Two-dimensional CO¹³⁺ at a bond length of 0.1: a lower bound from the local energy, built term by term

An electron moves in the xz plane around two fixed nuclei on the z axis: A, of charge 8, at z = −0.05, and B, of charge 6, at z = 0.05. Its distances are a from A and b from B. E is the ground-state energy. In atomic units, without the constant Coulomb energy between A and B,
  H = −∇²/2 + V, with V = −8/a − 6/b.
A large variational calculation gives E ≈ −209.881 (computed), and the continuum starts at 0. The task is to prove a lower bound without a basis set.

Use the elliptic coordinates λ = 10(a + b) and μ = 10(a − b), and let p = λ² − μ², so that λ ≥ 1, −1 ≤ μ ≤ 1 and V = 40μ/p − 280λ/p. The lowest state is unique and has no nodes, so it is a function of λ and μ. With Δ = ∇²,
  |∇λ|² = 400(λ² − 1)/p, |∇μ|² = 400(1 − μ²)/p, ∇λ·∇μ = 0, Δλ = 400λ/p, Δμ = −400μ/p.

The local energy of φ = exp(−S) is
  W = Hφ/φ = V + ΔS/2 − |∇S|²/2.
For any state ψ of this form, integration by parts gives ⟨ψ|H − W|ψ⟩ = ∫|∇ψ − ψ∇φ/φ|²/2 ≥ 0, so E ≥ inf W (Barta's inequality). Here S must be finite inside the region. It may have cusps, but no kink across a line, which would add a delta function to W. W is concave in the coefficients of S, so optimizing them is a convex problem with one constraint for each configuration, and only a few constraints are active. Adding a multiple of f to S changes W at the rate Δf/2 − ∇S·∇f. It can raise the best bound by at most its coefficient times the sum of these rates, weighted by the active constraints' Lagrange multipliers. Limits are for ε → 0⁺. Where W diverges, the constraint is that its leading coefficient is not negative, and the rates are those of that coefficient. The rates use the printed coefficients. Multipliers and optimized values are only computed. The multipliers add up to 1, apart from those where W diverges, and negligible ones are left out. “Proved” means that W ≥ the bound, with its denominators cleared, was verified rigorously for all configurations by Bernstein subdivision. Proved bounds are rounded down, and the gaps and their percentages come from the bounds and E as printed.

Start with S = αλ + βμ, for which
  W = −200α²(λ² − 1)/p − 200β²(1 − μ²)/p + 40(5α − 7)λ/p + 40(1 − 5β)μ/p.
With β = 0.2 and α = 1.4, E ≥ −392 is proved, which leaves a gap of 180 to the computed E.
At the optimum, the active constraints are:
  (1) λ = 2, μ = 1 (on the axis, 0.050 from B): W = −200α² + 400α/3 − 200β/3 − 520/3, multiplier 1
  (2) λ = 1, μ = ε − 1 (at A): εW → 100α + 100β − 160, multiplier 2.5
  (3) λ = 1 + ε, μ = 1 (at B): εW → 100α − 100β − 120, multiplier 1.8
Constraint (1) lies on μ = 1, where
  W = −200α² + 40(1 − 5β)/(λ² − 1) + 40(5α − 7)λ/(λ² − 1).

Each new term comes from a scan of simple ones, with constants sized from the variational wave function. Every candidate in turn is added, with all the coefficients roughly optimized, and one is picked by how much of the gap it closes, with a penalty for a long Δf. The other candidates shown are sampled afterwards, favouring those that gain, but leaving out any that beat it or nearly tie. Pairs of the candidates shown are tried too, though some may be skipped. A pair is kept only if it looks clearly better than those tried that include the term picked and have no tiny coefficient. The search also tries dropping a term that it added earlier, or changing any constant in it. These tries are reported only when they are adopted.

Round 1. About 35 candidates are tried for a term γf, including these:
  f = λ/(0.5 + λ), Δf = (400λ/(0.5 + λ) + 400(2 − 3λ²)/(0.5 + λ)² + 800(λ³ − λ)/(0.5 + λ)³)/p.
  f = μ²/(1 + μ²), Δf = (800(1 − 2μ²)/(1 + μ²) + 800(6μ⁴ − 5μ²)/(1 + μ²)² + 3200(μ⁴ − μ⁶)/(1 + μ²)³)/p.
  f = μ², Δf = 800(1 − 2μ²)/p.
  f = μ²/(5 + λ), Δf = (800(1 − 2μ²)/(5 + λ) − 400λμ²/(5 + λ)² + 800μ²(λ² − 1)/(5 + λ)³)/p.
  f = μ²/(0.5 + μ²), Δf = (800(1 − 2μ²)/(0.5 + μ²) + 800(6μ⁴ − 5μ²)/(0.5 + μ²)² + 3200(μ⁴ − μ⁶)/(0.5 + μ²)³)/p.
With all the coefficients optimized again:
  f | rates at (1), (2), (3) | weighted sum | best γ | bound
  λ/(0.5 + λ) | −47, 22, 22 | 48 | no gain (meaning under about 1% of what is left to gain)
  μ²/(1 + μ²) | −33, −50, −50 | −250 | −0.54 | −279
  μ² | −130, −200, −200 | −990 | −0.23 | −226
  μ²/(5 + λ) | −9.2, −36, −36 | −160 | −1.5 | −228
  μ²/(0.5 + μ²) | −30, −44, −44 | −220 | −0.35 | −323
Keep μ², so that S = αλ + βμ + γμ².
With γ = −0.23, β = 0.23 and α = 0.98, E ≥ −226.1 is proved, which leaves a gap of 16.
At the optimum, the active constraints are:
  (1) λ = 1.29, μ = −0.75 (0.027 from A): multiplier 0.87
  (2) λ = 1.29, μ = 1 (on the axis, 0.015 from B): multiplier 0.13

Round 2. About 35 candidates are tried for a term δf, including these:
  f = μ²/(0.5 + λ), Δf = (800(1 − 2μ²)/(0.5 + λ) − 400λμ²/(0.5 + λ)² + 800μ²(λ² − 1)/(0.5 + λ)³)/p.
  f = ln(0.5 + λ + μ), Δf = 800/((1 + 2λ + 2μ)²(λ + μ)).
  f = λ², Δf = 800(2λ² − 1)/p. It makes ε²W → −800δ² at λ = 1/ε + 1, μ = 0, so δ = 0.
  f = 1/(3 + μ), Δf = (400μ/(3 + μ)² + 800(1 − μ²)/(3 + μ)³)/p.
  f = μ²/(1 + μ²).
  f = ln(3 − μ²), Δf = (800(2μ² − 1)/(3 − μ²) + 1600(μ⁴ − μ²)/(3 − μ²)²)/p.
  f = μ⁵, Δf = 2000(4μ³ − 5μ⁵)/p.
With all the coefficients optimized again:
  f | rates at (1), (2) | weighted sum | best δ | bound
  μ²/(0.5 + λ) | 75, −270 | 30 | 0.076 | −225.1
  ln(0.5 + λ + μ) | −140, −130 | −140 | −0.029 | −222.9
  1/(3 + μ) | 5.1, 19 | 6.9 | 1.8 | −215.8
  μ²/(1 + μ²) | −56, −150 | −68 | −0.087 | −220.2
  ln(3 − μ²) | −68, 300 | −20 | −0.24 | −222.1
  μ⁵ | −600, −1500 | −720 | −0.013 | −219.0
Keep 1/(3 + μ), so that S = αλ + βμ + γμ² + δ/(3 + μ).
With δ = 1.8, γ = −0.32, β = 0.473 and α = 0.95, E ≥ −216 is proved, which leaves a gap of 6.1.
At the optimum, the active constraints are:
  (1) λ = 1.3, μ = −0.5 (0.040 from A): multiplier 0.57
  (2) λ = 1.29, μ = 0.83 (0.023 from B): multiplier 0.24
  (3) λ = 1.3, μ = −1 (on the axis, 0.015 from A): multiplier 0.19
Constraint (3) lies on μ = −1, where
  W = −200α² + 10(20β − 40γ − 5δ − 4)/(λ² − 1) + 40(5α − 7)λ/(λ² − 1).

Round 3. About 35 candidates are tried for a term ηf, including these:
  f = μ³, Δf = 1200(2μ − 3μ³)/p.
  f = λμ², Δf = 400λ(2 − 3μ²)/p.
  f = λ/(2 + λ), Δf = (400λ/(2 + λ) + 400(2 − 3λ²)/(2 + λ)² + 800(λ³ − λ)/(2 + λ)³)/p.
  f = μ⁵.
  f = ln(λ), Δf = 400/(λ²p).
With all the coefficients optimized again:
  f | rates at (1), (2), (3) | weighted sum | best η | bound
  μ³ | −340, 14, 870 | −25 | −0.0055 | −215.8
  λμ² | 317, −146, −757 | 1.8 | no gain
  λ/(2 + λ) | −11, −14, −23 | −14 | −0.27 | −212.1
  μ⁵ | −270, 380, 1400 | 200 | 0.012 | −214.4
  ln(λ) | −58, −77, −120 | −74 | −0.049 | −212.6
Keep λ/(2 + λ), so that S = αλ + βμ + γμ² + δ/(3 + μ) + ηλ/(2 + λ).
With η = −0.27, δ = 1.8, γ = −0.3167, β = 0.472 and α = 1.005, E ≥ −212.2 is proved, which leaves a gap of 2.3.
At the optimum, the active constraints are:
  (1) λ = 1.7, μ = −1 (on the axis, 0.035 from A): multiplier 0.5293
  (2) λ = 1, μ = −0.5 (between A and B, 0.025 from A): multiplier 0.28
  (3) λ = 1.75, μ = −0.51 (0.062 from A): multiplier 0.11
  (4) λ = 1, μ = 0.83 (between A and B, 0.0085 from B): multiplier 0.08
  (5) λ = 1.8, μ = 0.8 (0.050 from B): multiplier 0.0007
  (6) λ = 1, μ = ε − 1 (at A): εW → 100α + 100β − 200γ − 25δ + 200η/9 − 160, multiplier 0.0047
Constraint (2) lies on λ = 1, where
  W = 400γ + 40(45α + 10η − 63)/(9(1 − μ²)) + 40(1 − 5β)μ/(1 − μ²) − 400γμ²/(1 − μ²) + 200δμ/((1 − μ²)(3 + μ)²) + 400δ/(3 + μ)³ − 200(β + 2γμ − δ/(3 + μ)²)².

Round 4. About 30 candidates are tried for a term ζf, including these:
  f = ln(1 + λ²), Δf = (800(2λ² − 1)/(1 + λ²) + 1600(λ² − λ⁴)/(1 + λ²)²)/p.
  f = ln(3 + λ²), Δf = (800(2λ² − 1)/(3 + λ²) + 1600(λ² − λ⁴)/(3 + λ²)²)/p.
  f = μ⁵.
  f = μ³.
  f = μ²/(0.5 + μ²).
With all the coefficients optimized again:
  f | rates at (1), (2), (3), (4), (5), (6) | weighted sum | best ζ | bound
  ln(1 + λ²) | −230, 270, −170, 640, −210, 100 | −13 | −0.0050 | −212.02
  ln(3 + λ²) | −118, 133, −92.7, 321, −115, 50 | −9.6 | −0.0093 | −212.00
  μ⁵ | 530, −520, −150, 1200, 180, 500 | 220 | 0.011 | −210.63
  μ³ | 320, −650, −170, 39, 32, 300 | −27 | −0.0058 | −211.99
  μ²/(0.5 + μ²) | −47, −59, −19, −460, −59, −44 | −81 | −0.0089 | −211.51
Keep μ⁵, so that S = αλ + βμ + γμ² + δ/(3 + μ) + ηλ/(2 + λ) + ζμ⁵.
With ζ = 0.011, η = −0.28, δ = 2.88, γ = −0.365, β = 0.595 and α = 1.0023, E ≥ −210.68 is proved, which leaves a gap of 0.80.
At the optimum, the active constraints are:
  (1) λ = 1.71, μ = 0.22 (0.075 from B): multiplier 0.35
  (2) λ = 1, μ = −0.51 (between A and B, 0.025 from A): multiplier 0.28
  (3) λ = 1.7, μ = −1 (on the axis, 0.035 from A): multiplier 0.26
  (4) λ = 1.72, μ = 1 (on the axis, 0.036 from B): multiplier 0.11
  (5) λ = 1, μ = ε − 1 (at A): εW → 100α + 100β − 200γ − 25δ + 500ζ + 200η/9 − 160, multiplier 0.3
  (6) λ = 1 + ε, μ = 1 (at B): εW → 100α − 100β − 200γ + 25δ/4 − 500ζ + 200η/9 − 120, multiplier 0.17

Round 5. About 30 candidates are tried for a term κf, including these:
  f = λμ².
  f = μ³.
  f = μ²/(1 + μ²).
  f = ln(0.5 + λ + μ).
  f = ln(1.5 − μ²), Δf = (800(2μ² − 1)/(1.5 − μ²) + 1600(μ⁴ − μ²)/(1.5 − μ²)²)/p.
  f = λ/(0.5 + λ).
  f = 1/(1.3 + μ), Δf = (400μ/(1.3 + μ)² + 800(1 − μ²)/(1.3 + μ)³)/p.
With all the coefficients optimized again:
  f | rates at (1), (2), (3), (4), (5), (6) | weighted sum | best κ | bound
  λμ² | 190, 540, −560, −560, −100, −100 | −37 | no gain
  μ³ | 82, −660, 320, −310, 300, −300 | −68 | −0.0058 | −210.37
  μ²/(1 + μ²) | 84, 86, −53, −51, −50, −50 | 11 | no gain
  ln(0.5 + λ + μ) | −106, 3.57, −221, −116, 400, 0 | 14 | no gain
  ln(1.5 − μ²) | −86, −510, 420, 410, 400, 400 | 170 | 0.0036 | −210.14
  λ/(0.5 + λ) | −27, 60, −40, −39, 22, 22 | 3 | 0.021 | −210.58
  1/(1.3 + μ) | 53, 920, −1200, 19, −1100, 19 | −360 | −0.0016 | −210.27
Keep ln(1.5 − μ²), so that S = αλ + βμ + γμ² + δ/(3 + μ) + ηλ/(2 + λ) + ζμ⁵ + κ ln(1.5 − μ²).
With κ = 0.0036, ζ = 0.009, η = −0.28, δ = 2.76, γ = −0.35324, β = 0.58638 and α = 1.00061, E ≥ −210.16 is proved, which leaves a gap of 0.28.
At the optimum, the active constraints are:
  (1) λ = 1.7, μ = −0.96 (0.037 from A): multiplier 0.390992
  (2) λ = 1.7, μ = 0.979 (0.036 from B): multiplier 0.21
  (3) λ = 1, μ = −0.57 (between A and B, 0.022 from A): multiplier 0.18
  (4) λ = 1, μ = 0.5 (between A and B, 0.025 from B): multiplier 0.18
  (5) λ = 1.71, μ = −0.57 (0.057 from A): multiplier 0.03
  (6) λ = 1, μ = −0.96 (between A and B, 0.0020 from A): multiplier 0.009
  (7) λ = 1, μ = 0.98 (between A and B, 0.0010 from B): multiplier 0.000008

Round 6. About 25 candidates are tried for a term νf, including these:
  f = ln(λ² + μ²), Δf = 1600/(λ² + μ²)².
  f = ln(1.2 − μ²), Δf = (800(2μ² − 1)/(1.2 − μ²) + 1600(μ⁴ − μ²)/(1.2 − μ²)²)/p.
  f = ln(1 + λ + μ), Δf = 400/((1 + λ + μ)²(λ + μ)).
  f = 1/λ², Δf = 800(2/λ² − 3/λ⁴)/p.
  f = ln(3 + λ²).
  f = ln(3 + λ² − μ²), Δf = (1600(λ² − μ² − λ⁴ + μ⁴)/(3 + λ² − μ²)² − 1600(1 − λ² − μ²)/(3 + λ² − μ²))/p.
  f = μ²/(0.5 + μ²).
With all the coefficients optimized again:
  f | best ν | bound
  ln(λ² + μ²) | no gain
  ln(1.2 − μ²) | −0.00022 | −210.134
  ln(1 + λ + μ) | no gain
  1/λ² | −0.00054 | −210.102
  ln(3 + λ²) | −0.0095 | −210.064
  ln(3 + λ² − μ²) | no gain
  μ²/(0.5 + μ²) | −0.00091 | −210.051
Keep μ²/(0.5 + μ²), so that S = αλ + βμ + γμ² + δ/(3 + μ) + ηλ/(2 + λ) + ζμ⁵ + κ ln(1.5 − μ²) + νμ²/(0.5 + μ²).
With ν = −0.0009, κ = 0.004, ζ = 0.009, η = −0.28, δ = 2.765, γ = −0.35291, β = 0.5872 and α = 1.00033, E ≥ −210.059 is proved, which leaves a gap of 0.18.

In all, S = 1.00033λ + 0.5872μ − 0.35291μ² + 2.765/(3 + μ) − 0.28λ/(2 + λ) + 0.009μ⁵ + 0.004 ln(1.5 − μ²) − 0.0009μ²/(0.5 + μ²)
gives E ≥ −210.059. The gap is 0.098% of the first one, and 0.085% of the binding energy. Optimized, all the terms give −210.051, and leaving out one that was added earlier would give:
  without μ²: −218.8
  without 1/(3 + μ): −213.1
  without λ/(2 + λ): −213.8
  without μ⁵: −211.23
  without ln(1.5 − μ²): −210.63